Casimir bounds for Ni₁₆ as a 16-site fragment of the simple cubic lattice

All 16 sites are Ni²⁺ (s = 1). H = Σ J Sᵢ·Sⱼ over 26 bonds (model values, cm⁻¹):
J = 8 on the path 4–5–…–8, the path 12–13–…–16, 1–2, 1–5, 1–9, 2–3, 2–6, 2–10, 3–7, 3–11, 4–12, 5–13, 6–14, 7–15, 8–16, 9–10, 9–13, 10–11, 10–14, 11–15
Bound E₀, the lowest of its 4.3×10⁷ energies, by splitting H into solvable pieces.

Bounds, including those in the coupled state's steps, are rounded outwards (lower ones down, upper ones up). Gaps, the slack and its shares come from the printed numbers.

If H is a sum of pieces, E₀ is at least the sum of their lowest eigenvalues. S(A) sums the spins on the sites A, so S(A)² = Σ s(s+1) + 2Σ Sᵢ·Sⱼ. Two such spins of sizes a and b, coupled to c (written a ⊗ b → c), have S(A)·S(B) = [c(c+1) − a(a+1) − b(b+1)]/2. Images are under the 4 symmetries generated by (1 3)(4 8)(5 7)(9 11)(12 16)(13 15) and (1 9)(2 10)(3 11)(4 12)(5 13)(6 14)(7 15)(8 16).

Minimizing each bond, E₀ ≥ −26×8×1×(1 + 1) = −416. That would need S₂·S(1,3,6,10) = −4×2 = −8, below its minimum −5.

A star is a site with some of its neighbours. A linear program shares the couplings among stars:
  4 S₂·S(1,3,6,10) ≥ −4×1×(4 + 1) = −20; likewise S₁₀·S(2,9,11,14)
  4 S₅·S(1,4,6,13) ≥ −4×1×(4 + 1) = −20; likewise S₇·S(3,6,8,15), S₁₃·S(5,9,12,14) and S₁₅·S(7,11,14,16)
  4 S₆·S(2,5,7,14) ≥ −4×1×(4 + 1) = −20; likewise S₁₄·S(6,10,13,15)
  4 S₁·S(2,5,9) ≥ −4×1×(3 + 1) = −16; likewise S₃·S(2,7,11), S₉·S(1,10,13) and S₁₁·S(3,10,15)
  4 S₄·S(5,12) ≥ −4×1×(2 + 1) = −12; likewise S₈·S(7,16), S₁₂·S(4,13) and S₁₆·S(8,15)
Pairs in several pieces get their full J: 2×4 = 8 on 1–2, 1–5, 1–9, 2–6, 2–10, 4–5, 4–12, 5–6, 5–13, 6–14 (and pairs equivalent by symmetry). So E₀ ≥ −2×20 − 4×20 − 2×20 − 4×16 − 4×12 = −272. Bicliques such as S(1,6)·S(2,5) gain nothing.

Any state's mean energy bounds E₀ from above. A collinear state with 2, 5, 7, 9, 11, 12, 14, 16 down satisfies every bond and gives −26×8 = −208. In a coupled state Sᵢ acts as gᵢS(A) (projection theorem), with g = 1 at first. Joining A to B adds the energy K times the product S(A)·S(B), where K = Σ J gᵢgⱼ over the bonds between them:
  Align S(3,6,8,15) to 4: g = 1/4.
  Align S(5,12,16) to 3: g = 1/3.
  Align S(9,14) to 2: g = 1/2.
  S(3,6,8,15) with S₇, 4 ⊗ 1 → 3: product (12 − 20 − 2)/2 = −5, K = 4×8×(1/4) = 8, energy −40; g scales by (20 − 5)/12 = 5/4 and −1/4.
  S(3,6,7,8,15) with S₁₀, 3 ⊗ 1 → 4: product (20 − 12 − 2)/2 = 3, K = 0, energy 0; g scales by (12 + 3)/20 = 3/4 and 1/4.
  S₄ with S(5,12,16), 1 ⊗ 3 → 2: product (6 − 2 − 12)/2 = −4, K = 2×8×(1/3) = 16/3, energy −64/3; g scales by (2 − 4)/6 = −1/3 and 4/3.
  S(3,6,7,8,10,15) with S₁₁, 4 ⊗ 1 → 3: product (12 − 20 − 2)/2 = −5, K = 2×8×(15/64) + 8×(1/4) = 5.75, energy −28.75; g scales by (20 − 5)/12 = 5/4 and −1/4.
  S(4,5,12,16) with S(9,14), 2 ⊗ 2 → 4: product (20 − 6 − 6)/2 = 4, K = 0, energy 0; g scales by 1/2 and 1/2.
  S₁ with S(3,6,7,8,10,11,15), 1 ⊗ 3 → 4: product (20 − 2 − 12)/2 = 3, K = 0, energy 0; g scales by (2 + 3)/20 = 1/4 and 3/4.
  S(1,3,6,7,8,10,11,15) with S₂, 4 ⊗ 1 → 3: product (12 − 20 − 2)/2 = −5, K = 8×(1/4) + 2×8×(225/1024) + 8×(15/64) = 473/64, energy −2365/64; g scales by (20 − 5)/12 = 5/4 and −1/4.
  S(1,2,3,6,7,8,10,11,15) with S₁₃, 3 ⊗ 1 → 4: product (20 − 12 − 2)/2 = 3, K = 0, energy 0; g scales by (12 + 3)/20 = 3/4 and 1/4.
  S(1,2,3,6,7,8,10,11,13,15) with S(4,5,9,12,14,16), 4 ⊗ 4 → 0: product (0 − 20 − 20)/2 = −20, K > 5.57581, energy < −111.516.
So E₀ ≤ −40 − 64/3 − 28.75 − 2365/64 − 111.516 < −238.55, with S = 0.

method | certified E₀ | relative gap to −256.86
26 bonds | ≥ −416.00 | 62%
+ 108 stars | ≥ −272.00 | 5.9%
+ 13 bicliques | ≥ −272.00 | 5.9%
+ mixtures of S(A)², S(B)², S(A)·S(B) on pairs, ≤ 6 connected sites, stars or bicliques (1 s) | ≥ −272.00 | 5.9%
SDP, ⟨O†O⟩ ≥ 0 for O linear in the spins (37 moments, <0.1 s) | ≥ −416.01 | 62%
SDP, O quadratic (1931 moments, 7 s) | ≥ −258.55 | 0.66%
collinear | ≤ −208.00 | 19%
coupled | ≤ −238.55 | 7.1%
matrix-product state (80 multiplets kept, S = 0, 2 s) | ≤ −256.86 | 0

Uncertified ⟨Sᵢ·Sⱼ⟩, averaged over images, in the matrix-product state (coupled state in brackets): −1.211 (−1.174) on 1–2, −1.209 (−1.178) on 1–5, −1.340 (−1.172) on 1–9, −1.188 (−1.099) on 2–6, −1.173 (−1.172) on 2–10, −1.237 (−1.152) on 4–5, −1.571 (−1.124) on 4–12, −1.137 (−1.111) on 5–6, −1.171 (−1.181) on 5–13, −1.218 (−1.030) on 6–14. The last split's slack, −256.86 + 272 = 15.14, divides among its pieces by how far their means in that state (from unrounded correlations) exceed their minima:
piece | mean | minimum | share with images
4 S₅·S(1,4,6,13) | −19.02 | −20 | 26%
4 S₁·S(2,5,9) | −15.04 | −16 | 25%
4 S₄·S(5,12) | −11.23 | −12 | 20%
4 S₆·S(2,5,7,14) | −18.72 | −20 | 17%
4 S₂·S(1,3,6,10) | −19.14 | −20 | 11%
Rounding makes the shares total 99%.